Envelope bounds from Coulomb and oscillator tangents

(a) A particle in three dimensions has H = −∇² + V with V = ln(r + 1) + 2√(r² + 1) − 4/√(r² + 1) (ħ²/2m = 1). E(n, ℓ) is the level with n radial nodes and angular momentum ℓ. Enclose E(0, 1), E(0, 4) and E(1, 0).
(b) As in (a), with V = ln(r + 2) + 2√(r² + 4) − 4/√(r² + 4).
(c) As in (a), with V = ln(r + 4) + 2√(r² + 16) − 4/√(r² + 16).

Bounds are rounded outwards (lower ones down, upper ones up). Percentage gaps come from the rounded numbers as printed.

(a) Here V′ = 1/(r + 1) + 2r/√(r² + 1) + 4r/(r² + 1)^(3/2), and
  (r²V′)′ = 2r²(2r² + 3)/(r² + 1)^(3/2) + 12r²/(r² + 1)^(5/2) + r(r + 2)/(r + 1)² ≥ 0
  (V′/r)′ = −2r/(r² + 1)^(3/2) − 12r/(r² + 1)^(5/2) − (2r + 1)/(r²(r + 1)²) ≤ 0
So V is convex in −1/r and concave in r². It lies above each tangent A − Z/r, with levels A − Z²/(2n + 2ℓ + 2)², and below each tangent B + ω²r², with levels B + ω(4n + 2ℓ + 3).

E(0, 1). The best Coulomb contact solves r³V′ = 8, near r = 1.36. At r = 4/3, Z = r²V′ = 44528/7875 and A = V + rV′ = 13582/2625 + ln(7/3), so E ≥ 13582/2625 + ln(7/3) − (11132/7875)² > 4.02. For the oscillator r³V′ = 25/2 near 1.60. At r = 3/2, ω² = V′/(2r) = 2/15 + 42√13/169 and B = V − rV′/2 = −3/10 − 59√13/338 + ln(5/2), so E ≤ −3/10 − 59√13/338 + ln(5/2) + 5√(2/15 + 42√13/169) < 5.06.

E(0, 4). The best Coulomb contact solves r³V′ = 50, near r = 2.68. At r = 8/3, Z = r²V′ = 64/33 + 93184√73/47961 and A = V + rV′ = 8/11 + 19678√73/15987 + ln(11/3), so E ≥ 8/11 + 19678√73/15987 + ln(11/3) − (32/165 + 46592√73/239805)² > 9.10. For the oscillator r³V′ = 121/2 near 2.87. At r = 3, ω² = V′/(2r) = 1/24 + 3√10/25 and B = V − rV′/2 = −3/8 + 13√10/25 + ln 4, so E ≤ −3/8 + 13√10/25 + ln 4 + 11√(1/24 + 3√10/25) < 9.80.

E(1, 0). The best Coulomb contact solves r³V′ = 8, near r = 1.36. At r = 3/2, Z = r²V′ = 9/10 + 567√13/338 and A = V + rV′ = 3/5 + 254√13/169 + ln(5/2), so E ≥ 3/5 + 254√13/169 + ln(5/2) − (9/40 + 567√13/1352)² > 3.91. For the oscillator r³V′ = 49/2 near 2.06. At r = 2, ω² = V′/(2r) = 1/12 + 7√5/25 and B = V − rV′/2 = −1/3 + 2√5/25 + ln 3, so E ≤ −1/3 + 2√5/25 + ln 3 + 7√(1/12 + 7√5/25) < 6.85.

The bounds, and their gap as a share of the state's kinetic energy, are
level | lower | upper | numerical (uncertified) | kinetic energy (uncertified) | gap
E(0, 1) | 4.02 | 5.06 | 4.731 | 2.32 | 45%
E(0, 4) | 9.10 | 9.80 | 9.559 | 3.62 | 19%
E(1, 0) | 3.91 | 6.85 | 6.160 | 2.66 | 111%

(b) Here V′ = 1/(r + 2) + 2r/√(r² + 4) + 4r/(r² + 4)^(3/2), and
  (r²V′)′ = 4r²(r² + 6)/(r² + 4)^(3/2) + 48r²/(r² + 4)^(5/2) + r(r + 4)/(r + 2)² ≥ 0
  (V′/r)′ = −2r/(r² + 4)^(3/2) − 12r/(r² + 4)^(5/2) − 2(r + 1)/(r²(r + 2)²) ≤ 0
So V is convex in −1/r and concave in r².

E(0, 1). The best Coulomb contact solves r³V′ = 8, near r = 1.61. At r = 5/3, Z = r²V′ = 25/33 + 19750√61/33489 and A = V + rV′ = 5/11 + 9196√61/11163 + ln(11/3), so E ≥ 5/11 + 9196√61/11163 + ln(11/3) − (25/132 + 9875√61/66978)² > 6.38. For the oscillator r³V′ = 25/2 near 1.85. At r = 2, ω² = V′/(2r) = 1/16 + 5√2/16 and B = V − rV′/2 = −1/4 + 7√2/4 + ln 4, so E ≤ −1/4 + 7√2/4 + ln 4 + 5√(1/16 + 5√2/16) < 7.17.

E(0, 4). The best Coulomb contact solves r³V′ = 50, near r = 2.87. At r = 14/5, Z = r²V′ = 49/30 + 59339√74/34225 and A = V + rV′ = 7/12 + 17579√74/13690 + ln(24/5), so E ≥ 7/12 + 17579√74/13690 + ln(24/5) − (49/300 + 59339√74/342250)² > 10.45. For the oscillator r³V′ = 121/2 near 3.05. At r = 3, ω² = V′/(2r) = 1/30 + 15√13/169 and B = V − rV′/2 = −3/10 + 151√13/169 + ln 5, so E ≤ −3/10 + 151√13/169 + ln 5 + 11√(1/30 + 15√13/169) < 11.07.

E(1, 0). The best Coulomb contact solves r³V′ = 8, near r = 1.61. At r = 3/2, Z = r²V′ = 3681/875 and A = V + rV′ = 5429/875 + ln(7/2), so E ≥ 5429/875 + ln(7/2) − (3681/3500)² > 6.35. For the oscillator r³V′ = 49/2 near 2.28. At r = 5/2, ω² = V′/(2r) = 2/45 + 98√41/1681 and B = V − rV′/2 = −5/18 + 1481√41/3362 + ln(9/2), so E ≤ −5/18 + 1481√41/3362 + ln(9/2) + 7√(2/45 + 98√41/1681) < 8.58.

The bounds, and their gap as a share of the state's kinetic energy, are
level | lower | upper | numerical (uncertified) | kinetic energy (uncertified) | gap
E(0, 1) | 6.38 | 7.17 | 7.018 | 1.75 | 45%
E(0, 4) | 10.45 | 11.07 | 10.924 | 3.18 | 19%
E(1, 0) | 6.35 | 8.58 | 8.245 | 2.19 | 102%

(c) Here V′ = 1/(r + 4) + 2r/√(r² + 16) + 4r/(r² + 16)^(3/2), and
  (r²V′)′ = 4r²(r² + 24)/(r² + 16)^(3/2) + 192r²/(r² + 16)^(5/2) + r(r + 8)/(r + 4)² ≥ 0
  (V′/r)′ = −2r/(r² + 16)^(3/2) − 12r/(r² + 16)^(5/2) − 2(r + 2)/(r²(r + 4)²) ≤ 0
So V is convex in −1/r and concave in r².

E(0, 1). The best Coulomb contact solves r³V′ = 8, near r = 1.92. At r = 2, Z = r²V′ = 2/3 + 44√5/25 and A = V + rV′ = 1/3 + 112√5/25 + ln 6, so E ≥ 1/3 + 112√5/25 + ln 6 − (1/6 + 11√5/25)² > 10.81. For the oscillator r³V′ = 25/2 near 2.18. At r = 7/3, ω² = V′/(2r) = 9/266 + 633√193/37249 and B = V − rV′/2 = −7/38 + 57211√193/111747 + ln(19/3), so E ≤ −7/38 + 57211√193/111747 + ln(19/3) + 5√(9/266 + 633√193/37249) < 11.38.

E(0, 4). The best Coulomb contact solves r³V′ = 50, near r = 3.23. At r = 10/3, Z = r²V′ = 50/33 + 65500√61/33489 and A = V + rV′ = 5/11 + 20336√61/11163 + ln(22/3), so E ≥ 5/11 + 20336√61/11163 + ln(22/3) − (5/33 + 6550√61/33489)² > 13.85. For the oscillator r³V′ = 121/2 near 3.41. At r = 7/2, ω² = V′/(2r) = 2/105 + 242√113/12769 and B = V − rV′/2 = −7/30 + 17801√113/25538 + ln(15/2), so E ≤ −7/30 + 17801√113/25538 + ln(15/2) + 11√(2/105 + 242√113/12769) < 14.36.

E(1, 0). The best Coulomb contact solves r³V′ = 8, near r = 1.92. At r = 2, Z = r²V′ = 2/3 + 44√5/25 and A = V + rV′ = 1/3 + 112√5/25 + ln 6, so E ≥ 1/3 + 112√5/25 + ln 6 − (1/6 + 11√5/25)² > 10.81. For the oscillator r³V′ = 49/2 near 2.63. At r = 5/2, ω² = V′/(2r) = 2/65 + 194√89/7921 and B = V − rV′/2 = −5/26 + 11993√89/15842 + ln(13/2), so E ≤ −5/26 + 11993√89/15842 + ln(13/2) + 7√(2/65 + 194√89/7921) < 12.41.

The bounds, and their gap as a share of the state's kinetic energy, are
level | lower | upper | numerical (uncertified) | kinetic energy (uncertified) | gap
E(0, 1) | 10.81 | 11.38 | 11.316 | 1.29 | 44%
E(0, 4) | 13.85 | 14.36 | 14.289 | 2.56 | 20%
E(1, 0) | 10.81 | 12.41 | 12.273 | 1.69 | 95%